Moment hierarchy for the spin-1 Heisenberg model on a 1/3-depleted simple cubic lattice, J = (1, 1, 1)

Spins 1 sit on an infinite simple cubic lattice with 1/3 of its sites removed. Its 3D cell has four sites (A, B1, B2, C), and B1(−1,0,0) is B1 shifted by (−1,0,0) cells. Each cell's seven bonds form three symmetry classes:
class 1, J₁ = 1: A–B1, A–B1(−1,0,0), A–B2, A–B2(−1,0,0) (making one-dimensional strands)
class 2, J₂ = 1: B1–B2(0,−1,0) (making dimers)
class 3, J₃ = 1: B1–C, B2–C(0,0,1) (making three-site paths)
H = Σ J Sᵢ·Sⱼ counts each bond once, with ħ = 1. Bound the ground-state energy per site, e.

Bounds and proved ranges are rounded outwards (lower ends down, upper ends up), and a tiny safety margin can shift even round values. Gaps and percentages come from the printed numbers.

Let c₁, c₂, c₃ be the means of ⟨S·S⟩ over each class. Then e = c₁ + 0.25 c₂ + 0.5 c₃. Squares give a first bound. Their four-spin terms cancel by S×S = iS, and an unbonded pair is given its extreme S·S.
Let S be A's spin, and L₁ the sum over B1, B1(−1,0,0), B2, B2(−1,0,0). For U = −5S − L₁ + iS×L₁ and V = 5 + S·L₁,
  0 ≤ U†·U + V² = 75 + 27S·L₁ + 3L₁².
On average S·L₁ = 4c₁ and L₁² ≤ 20, so 108c₁ ≥ −135.
Let S be B1's spin, and L₁ the sum over A, A(1,0,0), L₂ the spin of B2(0,−1,0) and L₃ the spin of C. For U = −3.88 S − 0.8 L₁ − 0.46 L₂ − L₃ + iS×(0.8 L₁ + 0.46 L₂ + L₃) and V = 3.88 + S·(0.8 L₁ + 0.46 L₂ + L₃),
  0 ≤ U†·U + V² = 45.1632 + 16.704 S·L₁ + 10.074 S·L₂ + 20.28 S·L₃ + 1.92 L₁² + 2.208 L₁·L₂ + 4.8 L₁·L₃ + 0.6348 L₂² + 2.76 L₂·L₃ + 3L₃².
On average S·L₁ = 2c₁, S·L₂ = c₂, S·L₃ = c₃, L₁² ≤ 6, L₁·L₂ ≤ 2, L₁·L₃ ≤ 2, L₂² = 2, L₂·L₃ ≤ 1 and L₃² = 2, so 33.408 c₁ + 10.074 c₂ + 20.28 c₃ ≥ −80.7288.
Multiplying by 0.001633 and 0.02465 and adding gives e ≥ −2.21042 + R, with the remainder R = 0.00013 c₁ + 0.00168 c₂ + 0.0001 c₃ (rounded away from zero). Since c₁ ≥ −2, c₂ ≥ −2 and c₃ ≥ −2, R ≥ −0.00382. So e ≥ −2.2143.

Any state bounds e from above. These repeat a unit along the given cell vectors, perhaps with commuting or disjoint gates on top, so that interval arithmetic can evaluate them on the infinite lattice.
optimized unit | repeated by | e ≤
eight unentangled spins | (1,0,0) (0,2,0) (0,0,1) | −1.75 + 10⁻⁶
eight spins with 14 commuting gates exp(−iθSᶻSᶻ), one a bond, in local axes | (1,0,0) (0,2,0) (0,0,1) | −2.0063
one 9-site and one 7-site cluster | (2,0,0) (1,−2,0) (0,0,1) | −1.9154
one 10-site and one 6-site cluster joined by four 3-site and two 2-site gates | (2,0,0) (0,2,0) (0,0,1) | −2.0145

The matrix ⟨P†Q⟩ over any list of operators is positive semidefinite in every state. A ground state averaged over symmetries keeps its energy, so entries can be equated under translations and 4 point operations, and many vanish or coincide by spin symmetries and time reversal. Optimizing over the remaining entries, or moments, is a semidefinite program, whose dual certificate is verified in interval arithmetic. Lists are centred on A, B1 and C, with 1 included, and reach is the sum of an operator's sites' distances from the centre, in bonds. For example, with A, B1, B2 as sites 0 to 2, the matrix's real part, summed over components, includes
P \ Q | S₀ | S₁ | S₂ | iS₀×S₁ | iS₀×S₂
S₀ | 2 | c₁ | c₁ | −c₁ | −c₁
S₁ | c₁ | 2 | ⟨S₁·S₂⟩ | c₁ | 0
S₂ | c₁ | ⟨S₁·S₂⟩ | 2 | 0 | c₁
iS₀×S₁ | −c₁ | c₁ | 0 | 4 − c₁ − ⟨(S₀·S₁)²⟩ | 2⟨S₁·S₂⟩ − Re⟨(S₀·S₁)(S₀·S₂)⟩
iS₀×S₂ | −c₁ | 0 | c₁ | 2⟨S₁·S₂⟩ − Re⟨(S₀·S₁)(S₀·S₂)⟩ | 4 − c₁ − ⟨(S₀·S₂)²⟩

rung | operators added (how many at each centre) | moments | e ≥ | relative gap to −2.0145 | uncertified c₁, c₂, c₃ | seconds
1 | Sᵢ to reach 1 (5+5+3) | 11 | −3.5001 | 74% | −2.00, −2.00, −2.00 | <0.1
2 | Sᵢ to reach 3 (33+33+25) | 138 | −3.5001 | 74% | −2.00, −2.00, −2.00 | <0.1
3 | Sᵢ·Sⱼ on bonds to reach 5 (36+38+26) | 357 | −3.5001 | 74% | −2.00, −2.00, −2.00 | <0.1
4 | Sᵢ×Sⱼ on bonds to reach 3 (16+14+8) | 456 | −2.1550 | 7.0% | −1.19, −1.17, −1.34 | 0.3
5 | rank-2 SᵢSⱼ on bonds to reach 3 (16+14+8) | 456 | −2.1549 | 7.0% | −1.19, −1.17, −1.34 | 0.3
6 | products of spins two steps apart to reach 2 (48+45+21) | 1006 | −2.1071 | 4.6% | −1.17, −1.10, −1.32 | 0.9
7 | three-spin products to reach 2 (24+24+4) | 1159 | −2.1048 | 4.5% | −1.17, −1.10, −1.32 | 1
8 | Sᵢ to reach 5 (119+118+103); Sᵢ·Sⱼ on bonds to reach 7 (80+80+68); Sᵢ×Sⱼ on bonds to reach 5 (36+38+26); rank-2 SᵢSⱼ on bonds to reach 5 (36+38+26) | 4038 | −2.0866 | 3.6% | −1.16, −1.10, −1.30 | 28
Rank 2 is the symmetric traceless part of the tensor product, and pairs two steps apart get all three products. Three-spin products live on connected triples, as Sᵢ(Sⱼ·Sₖ) and Sᵢ·(Sⱼ×Sₖ). The levels of a two-arm star require c₂ + c₃ ≥ −3, but rungs 1, 2 and 3 have −4.00, −4.00 and −4.00. Rung 4 has −2.51.

Starting from rung 7's −2.1048, each group of operators is either dropped or extended by one shell, and the extensions' gains were used to choose rung 8:
operators | e ≥ if dropped | next reach (how many) | moments | e ≥ if extended
Sᵢ | −2.2196 | 4 (65+68+55) | 1820 | −2.0950
Sᵢ·Sⱼ on bonds | −2.1254 | 7 (80+80+68) | 1748 | −2.1046
Sᵢ×Sⱼ on bonds | −2.1797 | 5 (36+38+26) | 1795 | −2.0957
rank-2 SᵢSⱼ on bonds | −2.1048 | 5 (36+38+26) | 1795 | −2.1048
products of spins two steps apart | −2.1311 | 4 (162+147+87) | 2957 | −2.0973
three-spin products | −2.1071 | 3 (72+64+28) | 1880 | −2.1019
Dropping Sᵢ costs most, 0.1148 or 127% of that rung's gap. Of the extensions that were run, that of Sᵢ gains most, 0.0098 or 11% of that rung's gap.

Rung 8 raises the −2.2143 worked out above to −2.0866, with a separate certificate that isn't printed. So −2.0866 ≤ e ≤ −2.0145, which is 0.2645 to 0.3366 below the unentangled state's −1.75. Quantum Monte Carlo on 768 sites at temperature 1/20 gives an uncertified −2.0507 ± 0.0002, 50% of the way from the lower bound to the upper. Minimizing and maximizing a mean under rung 7 and e ≤ −2.0145 bounds it too.
symmetry-averaged mean | rung 8, uncertified | best trial state | proved range
c₁ | −1.159 | −1.118 | −1.233 to −0.993
c₂ | −1.103 | −1.037 | −1.482 to −0.523
c₃ | −1.303 | −1.275 | −1.480 to −0.988
S·S on A–C (2 steps) | 0.892 | not run | 0.562 to 0.997
S·S on A–A(1,0,0) (2 steps) | 0.910 | not run | ≥ 0.424
S·S on A–A(0,1,0) (3 steps) | −0.855 | not run | −1.513 to 0.184
S·S on A–B1(1,0,0) (3 steps) | −0.827 | not run | not run
S·S on A–A(0,0,1) (4 steps) | 0.840 | not run | not run

At other values of J₃, rung 7 and a state with commuting gates, its repeating unit and angles chosen afresh for each row, give these bounds, beside the rung's uncertified means:
J₃ | e ≥ | e ≤ | relative gap | c₁ | c₂ | c₃ | S·S on A–C
0.25 | −1.6451 | −1.5720 | 4.7% | −1.20 | −1.26 | −1.06 | 0.88
0.5 | −1.7873 | −1.7093 | 4.6% | −1.19 | −1.20 | −1.20 | 0.92
0.75 | −1.9423 | −1.8549 | 4.7% | −1.18 | −1.15 | −1.27 | 0.91
1.25 | −2.2723 | −2.1616 | 5.1% | −1.16 | −1.07 | −1.36 | 0.89
1.5 | −2.4435 | −2.3198 | 5.3% | −1.15 | −1.04 | −1.38 | 0.88
2 | −2.7931 | −2.6422 | 5.7% | −1.13 | −0.99 | −1.41 | 0.86